Making a bootstrap see the offset charge of three capacitively coupled Josephson junctions

Superconducting islands 1, 2 and 3 and the ground, 0, are joined by the junctions 1–3, 2–3 and 3–0. A junction of the default area, 1, has capacitance C and Josephson energy 0.5, in units of e²/2C. A further capacitance C joins each of 1–0, 2–0 and 3–0. H = 4(n − g)ᵀc⁻¹(n − g) + V, where c is the capacitance matrix in units of C, nⱼ = −i ∂/∂φⱼ counts Cooper pairs, with no cut-off, the offset charges are g = (0.25, 0, 0.5), and
  V = −0.5 cos φ₃ − 0.5 cos(φ₁ − φ₃) − 0.5 cos(φ₂ − φ₃).
Bound the ground energy E₀.

Bounds, including those on the charging energy, ε and the shift, are rounded outwards (lower ones down, upper ones up). Gaps and percentages come from the printed numbers.

Here c = [2, 0, −1; 0, 2, −1; −1, −1, 4], so the charging energy at g = 0 is (7n₁² + 2n₁n₂ + 4n₁n₃ + 7n₂² + 4n₂n₃ + 4n₃²)/3. With the offsets it is (112n₁² + 32n₁n₂ + 64n₁n₃ + 112n₂² + 64n₂n₃ + 64n₃² − 88n₁ − 40n₂ − 80n₃ + 31)/48. With uⱼ = exp(iφⱼ), n − g has the same commutators as n, so squares alone can't prove more than the ground energy at g = 0. But charges are integers, which makes each of these products P nonnegative:
  n₁(n₁ − 1), n₂(n₂ − 1), n₃(n₃ − 1), (n₁ + n₂)(n₁ + n₂ − 1), (n₁ + n₃)(n₁ + n₃ − 1), (n₂ + n₃)(n₂ + n₃ − 1), (n₁ − n₃)(n₁ − n₃ + 1), (n₁ − n₂)(n₁ − n₂ − 1), (n₂ − n₃)(n₂ − n₃ + 1), (n₁ + n₂ + n₃)(n₁ + n₂ + n₃ − 1)

Subtracting
  0.7n₁(n₁ − 1) + 0.2(n₂ + n₃)(n₂ + n₃ − 1) + 0.1(n₁ + n₂ + n₃)(n₁ + n₂ + n₃ − 1)
leaves the charging energy (368n₁² + 112n₁n₂ + 272n₁n₃ + 488n₂² + 176n₂n₃ + 248n₃² − 248n₁ − 128n₂ − 328n₃ + 155)/240, which is at least 0.1772 for all real n. Its offset can only raise the energy, so E₀ ≥ 0.1772 + min ε, where ε is the local energy of any exp F under (46n₁² + 14n₁n₂ + 34n₁n₃ + 61n₂² + 22n₂n₃ + 31n₃²)/30 + V. Take
  F = 0.28 cos φ₃ + 0.26 cos(φ₁ − φ₃) + 0.17 cos(φ₂ − φ₃)
  ∂₁F = −0.26 sin(φ₁ − φ₃)
  ∂₂F = −0.17 sin(φ₂ − φ₃)
  ∂₃F = −0.28 sin φ₃ + 0.26 sin(φ₁ − φ₃) + 0.17 sin(φ₂ − φ₃)
  ε = (−36801 − 10192 cos φ₁ − 9520 cos φ₂ − 63200 cos φ₃ − 38200 cos(φ₁ − φ₃) − 4420 cos(φ₁ − φ₂) − 31000 cos(φ₂ − φ₃) + 12152 cos 2φ₃ + 10192 cos(φ₁ − 2φ₃) + 9520 cos(φ₂ − 2φ₃) + 14534 cos(2φ₁ − 2φ₃) + 4420 cos(φ₁ + φ₂ − 2φ₃) + 10115 cos(2φ₂ − 2φ₃))/300000
A sum of squares proves ε ≥ −0.54, so E₀ ≥ −0.3628. With more harmonics,
  F = 0.04 cos φ₁ + 0.36 cos φ₃ + 0.28 cos(φ₁ − φ₃) + 0.18 cos(φ₂ − φ₃) − 0.02 cos 2φ₃ − 0.01 cos(2φ₁ − 2φ₃)
  ε = (−24493 + 2144 cos φ₁ − 6480 cos φ₂ − 18592 cos φ₃ + 128 cos 2φ₁ + 2008 cos(φ₁ + φ₃) − 14820 cos(φ₁ − φ₃) − 2520 cos(φ₁ − φ₂) + 720 cos(φ₂ + φ₃) − 12000 cos(φ₂ − φ₃) − 2356 cos 2φ₃ + 2128 cos(2φ₁ − φ₃) − 360 cos(φ₁ + φ₂ − φ₃) − 136 cos(φ₁ + 2φ₃) + 7308 cos(φ₁ − 2φ₃) + 360 cos(φ₁ − φ₂ + φ₃) + 6480 cos(φ₂ − 2φ₃) − 2232 cos 3φ₃ − 172 cos(2φ₁ − 2φ₃) + 180 cos(2φ₁ − φ₂ − φ₃) + 2520 cos(φ₁ + φ₂ − 2φ₃) − 784 cos(φ₁ − 3φ₃) + 5670 cos(2φ₂ − 2φ₃) − 720 cos(φ₂ − 3φ₃) + 124 cos 4φ₃ − 116 cos(3φ₁ − 2φ₃) − 504 cos(2φ₁ − 3φ₃) − 1204 cos(3φ₁ − 3φ₃) − 180 cos(2φ₁ + φ₂ − 3φ₃) + 56 cos(2φ₁ − 4φ₃) + 43 cos(4φ₁ − 4φ₃))/150000
Now ε ≥ −0.42, so E₀ ≥ −0.2428. On the charge states (0, −1, 2), (0, 0, 0), (0, 0, 1), (0, 0, 2), (0, 1, 0), (1, 0, 0),
  H = [151/48, 0, −0.25, 0, 0, 0; 0, 31/48, −0.25, 0, 0, 0; −0.25, −0.25, 0.3125, −0.25, −0.25, −0.25; 0, 0, −0.25, 127/48, 0, 0; 0, 0, −0.25, 0, 103/48, 0; 0, 0, −0.25, 0, 0, 55/48],
and the vector (0.08, 0.43, 1, 0.1, 0.12, 0.23) gives E₀ ≤ 0.071.

Level L imposes ⟨O†O⟩ ≥ 0 on products of up to L of V's exponentials, or up to L − 1 and one charge, and ⟨O†PO⟩ ≥ 0 on products of up to L − 1. The duals are checked exactly. The gap is the distance to the best upper bound, relative to the shift E₀(g) − E₀(0) ≈ 0.218.

L | free moments | lower bound without P | with P | gap | seconds
1 | 30 | −0.35 | −0.22 | 1.1 | 0.06
2 | 238 | −0.1985 | 0.0153 | 0.033 | 3

A trial state with all |nⱼ| ≤ 9 gives E₀ ≤ 0.0224. At g = 0, the last bound without P and a similar trial state put E₀(0) in [−0.1985, −0.1951], so the shift lies in [0.2104, 0.2209]. At level 2 the heaviest term with P is about 0.91 O†PO, with P = n₁(n₁ − 1) and O ≈ 1 + 0.1u₃ − 0.1u₃⁻¹ − 0.1u₁⁻¹u₃, rounded to tenths and without any smaller terms.

kept at level 2 (selected cases) | lower bound | part of the full gain
no P | −0.1985 | 0%
only ⟨P⟩ ≥ 0 | −0.0605 | 64.5%
only single islands' P | −0.0190 | 84.0%
only P = n₁(n₁ − 1) | −0.0868 | 52.2%
only P = n₂(n₂ − 1) | −0.1985 | 0%
only P = n₃(n₃ − 1) | −0.1070 | 42.8%
only P = (n₁ + n₂)(n₁ + n₂ − 1) | −0.1433 | 25.8%
only P = (n₁ + n₃)(n₁ + n₃ − 1) | −0.1552 | 20.3%
only P = (n₂ + n₃)(n₂ + n₃ − 1) | −0.0927 | 49.5%
only P = (n₁ + n₂ + n₃)(n₁ + n₂ + n₃ − 1) | −0.1521 | 21.7%
everything | 0.0153 | 100%

The last optimum without P has ⟨n⟩ = g, and its least ⟨P⟩ is ⟨(n₂ + n₃)(n₂ + n₃ − 1)⟩ = −0.16, which no integer charge allows.

As the first offset varies:

g₁ | E₀, from level 2 and a trial state
0 | [−0.0553, −0.0506]
0.1 | [−0.0443, −0.0391]
0.2 | [−0.0103, −0.0040]
0.3 | [0.0459, 0.0541]
0.4 | [0.1144, 0.1236]